An infinite flat honeycomb sheet of SiS, with a cell of 6.9 bohr and model ions

The sheet has two axes of 6.9 bohr at 120°, and each cell holds Si at (1/3, 2/3, 0) and S at (2/3, 1/3, 0), given as two fractions of those axes and a height z in bohr. The atoms are clamped model ions, with Z = 4, r_c = 1 for Si, and Z = 6, r_c = 0.8 for S. They repel as point charges, and attract an electron by −Z[erf(2r/r_c + 2) + erf(2r/r_c − 2)]/2r. Electrons, N = 10 per cell, move in all of three-dimensional space with kinetic energy p²/2 and repulsion 1/r (atomic units). Bound the ground-state energy per cell, e, in the limit of large periodic supercells.

Bounds are rounded outwards (lower ones down, upper ones up). Gaps and percentages come from the printed numbers.

From below. Replace the repulsion by erf(r/s)/r with s = 1.5, which is smaller and has a positive Fourier transform. Its energy then lies above its tangent at any reference charge (Onsager). Neutralize each ion by Gaussian clouds ∝ exp(−r²/w²), with the charges Si 4 (w = 2.2); S 6 (w = 1.6). The electrons become independent, and a cloud of charge q adds q erf(r/√(w² + s²))/r to its ion's potential, which makes it short-ranged:

r | 0.4 | 0.9 | 2 | 3 | 4
Si | 1.2 | −0.095 | −0.57 | −0.15 | −0.034
S | 1.9 | −1.3 | −0.59 | −0.11 | −0.015

The constants per cell are −N/(s√π) = −3.761 for the electrons' self-energy, −10.095 for the clouds', and 1.301 from the leftover repulsions Σqq′ erfc(d/√(w² + w′² + s²))/d between sites at distance d. They come from these pairs, at unrounded d:

pair | d | number per cell | energy
Si–S | 3.984 | 3 | 1.260
Si–Si | 6.900 | 3 | 0.033
S–S | 6.900 | 3 | 0.005
Si–S | 7.967 | 3 | 0.003
others | – | – | 3×10⁻⁵

Neumann walls can only lower the levels, so cut space at a centred slab of thickness 11. Outside it the potential exceeds −0.0031, so nothing there lies below the Fermi level, −0.0158. Each screened ion's potential is negative from the walls on, so adding its mirror images lowers the potential inside and makes it periodic. Those bands are certified with 1726 cosine and plane waves, where a Schur complement for the others costs 0.0030, and on 81 k-points, where concavity in k costs 0.023. With both allowances they sum to at least −3.540, and the occupied ones, with all but the farthest waves' part of that complement, are:

band | parity | near k = 0 | sampled range | electrons | energy
1 | even in z | −0.768 | −0.768 to −0.728 | 2 | −1.486
2 | even in z | −0.278 | −0.457 to −0.278 | 2 | −0.835
3 | even in z | −0.278 | −0.367 to −0.278 | 2 | −0.641
4 | odd in z | −0.251 | −0.251 to −0.186 | 2 | −0.423
5 | even in z | −0.170 | −0.170 to 0.051 | 1.51 | −0.122
6 | odd in z | 0.073 | −0.020 to 0.073 | 0.49 | −0.009
The energies total −3.516. Concavity, the farthest waves and rounding take off another 0.024.

From above. Take Bloch orbitals that vanish on the walls (1605 waves, periodic parts frozen around each of 25 k-points). Confining the electric field to the slab can only raise its energy (Thomson), which bounds the electrostatics by an Ewald sum over mirror images, whose cores only repel. The freezing damps exchange at separation r by no more than a factor 1 − (r/16)², and what lies beyond is negative and dropped.

trial state | kinetic | ions and Hartree ≤ | exchange ≤ | e ≤ | time
unpolarized | 4.991 | −15.086 | −2.901 | −12.99 | 16 s

The lower bound depends on the clouds as follows, each with its own s. The sums list the three constants in the order above, and gaps are relative to the trial state's exchange energy.

clouds | s | constants + bands | e ≥ | gap to −12.99, over 2.901 | time
points (w = 0) | 2.3 | −2.453 − 12.756 + 0.259 − 3.248 | −18.20 | 180% | 6 s
Si 4 (w = 2.2); S 6 (w = 1.6) | 1.5 | −3.761 − 10.095 + 1.301 − 3.540 | −16.10 | 107% | 5 s
Si 2.2 (w = 2) + 1.8 (w = 2.5); S 6 (w = 1.6) | 1.5 | −3.761 − 10.074 + 1.357 − 3.616 | −16.10 | 107% | 5 s

At fixed clouds, s trades two losses, measured here in the best trial state: the dropped repulsion erfc(r/s)/r, mirror images included, and the energy of the density's fluctuations about its mean.

s | dropped repulsion | fluctuations | constants + bands | e ≥
0.68 | 0.261 | 5.62 | −8.297 − 11.431 + 0.821 − 0.868 | −19.78
1 | 0.577 | 3.16 | −5.642 − 10.972 + 0.960 − 1.513 | −17.17
1.5 | 1.33 | 1.61 | −3.761 − 10.095 + 1.301 − 3.540 | −16.10
1.9 | 2.12 | 1.06 | −2.969 − 9.350 + 1.691 − 5.902 | −16.53
2.2 | 2.82 | 0.808 | −2.564 − 8.805 + 2.055 − 7.855 | −17.17

The walls can also be moved in. The spreads are the electrons' uncertified rms z.

slab | potential outside ≥ | e ≥ (Neumann) | spread | e ≤ (Dirichlet) | spread
7 | −0.12 | −16.30 | some at the floor | −12.77 | 1.19
9 | −0.021 | −16.12 | 1.34 | −12.95 | 1.33
11 | −0.0031 | −16.10 | 1.33 | −12.99 | 1.38

So −16.10 ≤ e ≤ −12.99, a gap of 0.311 per electron. Per cell it is 107% of the trial exchange energy and 24% of the upper bound's size. Narrowing the slab to 7 costs 0.20 below and 0.22 above, and there the proved floor outside, which is not sharp, limits the Fermi level. At s = 1.5 the two losses make up 42.8% and 51.8% of the gap, and the band sum's allowances 0.8%, which leaves 4.6% for the rest.